Gap of an XYZ ferromagnet at its factorizing field on the diamond lattice

Spins ½ sit on the diamond lattice (each site has 4 neighbours). H sums a term h over the bonds: P + Q, where P projects on |↑↑⟩ − 2|↓↓⟩ and Q on the singlet. Bound the least nonzero level Δ in the limit of large tori.

All bounds are rounded outwards (lower ones down, upper ones up). The percentage width comes from the printed bounds.

In Pauli matrices, h = 1/2 − (9/20)XX′ − (1/20)YY′ − (3/20)(Z + Z′). The two uniform products of |↑⟩ ± (√2/2)|↓⟩ have zero energy, and overlap by 1/3 per site. This H also governs the second moments of a random circuit of Haar gates on sites of dimension 3.

Upper bounds. Call one ground state's spin 0 and the orthogonal spin 1. Then h gives 01 the energy 9/10 and 11 the energy 1/5, with amplitude −1/10 for 01 ↔ 10 and −√2/5 for 01 ↔ 11. Waves of a few flips become orthogonal to both ground states on large tori. One flip spread evenly over all sites costs 4 × 4/5 = 16/5. The normalized uniform waves of one flip and two on bonds have the matrix [[16/5,−4/5], [−4/5,28/5]], whose lowest level gives Δ ≤ 2.96. Bloch waves of all configurations within 1, 2 moves of one flip (6, 30 per cell, 0.05 s) give 2.96, 2.94, and 89.5% of the best one's weight is on single flips. Allowing up to 4 moves gains nothing in the first 3 digits.

Lower bounds come from H² ≥ γH. In H², products of disjoint bonds are ≥ 0, and adjacent ones obey {h,h′} ≥ −c(h + h′), with c set by the worse parity sector of three spins:
on ↑↑↑, ↓↓↑, ↓↑↓, ↑↓↓: h + h′ = [[4,−4,0,−4], [−4,13,−5,0], [0,−5,10,−5], [−4,0,−5,13]]/10, {h,h′} = [[8,−28,40,−28], [−28,80,−65,41], [40,−65,50,−65], [−28,41,−65,80]]/100, c = 3/10
Also h² = h. So each bond is left with γ = 1 − 6 × 0.3 ≈ −0.80, which proves nothing.

Knabe's argument squares the star of bonds at each site, which counts each adjacent pair once and each h² twice. The star of 4 has gap ≥ 0.765 (a root of 100x³ − 540x² + 833x − 366). Then each bond is left with γ = 0.765 + 0.765 − 1, and Δ ≥ 0.53.
The hexagons of bonds have gap (10 − 3√3)/5 ≥ 0.96. Square each instead, with weight 1/2 so that no product is overcounted, correct the count of h², and pay c for the adjacent pairs left over. Then each bond is left with γ = 3 × 0.96 − 2, and Δ ≥ 22/25.

A semidefinite program instead splits H² − γH, sharing out its nearby products and each P and Q among clusters so that every cluster's operator is ≥ 0:
clusters added | shapes so far | unknown weights | Δ ≥ | seconds
three connected sites | 1 | 2 | fails (≈ −0.80) | 0.01
a site with its neighbours and all their mutual bonds | 2 | 5 | 0.530 | 0.03
loops of 6 sites | 3 | 10 | 1.90 | 0.08
all connected sets of 4 | 6 | 25 | 1.90 | 0.1
all connected sets of 5 | 12 | 87 | 1.90 | 0.2
Without the products of disjoint bonds, the last row would give 0.530.

So 1.90 ≤ Δ ≤ 2.94, a width of 35% of the upper bound.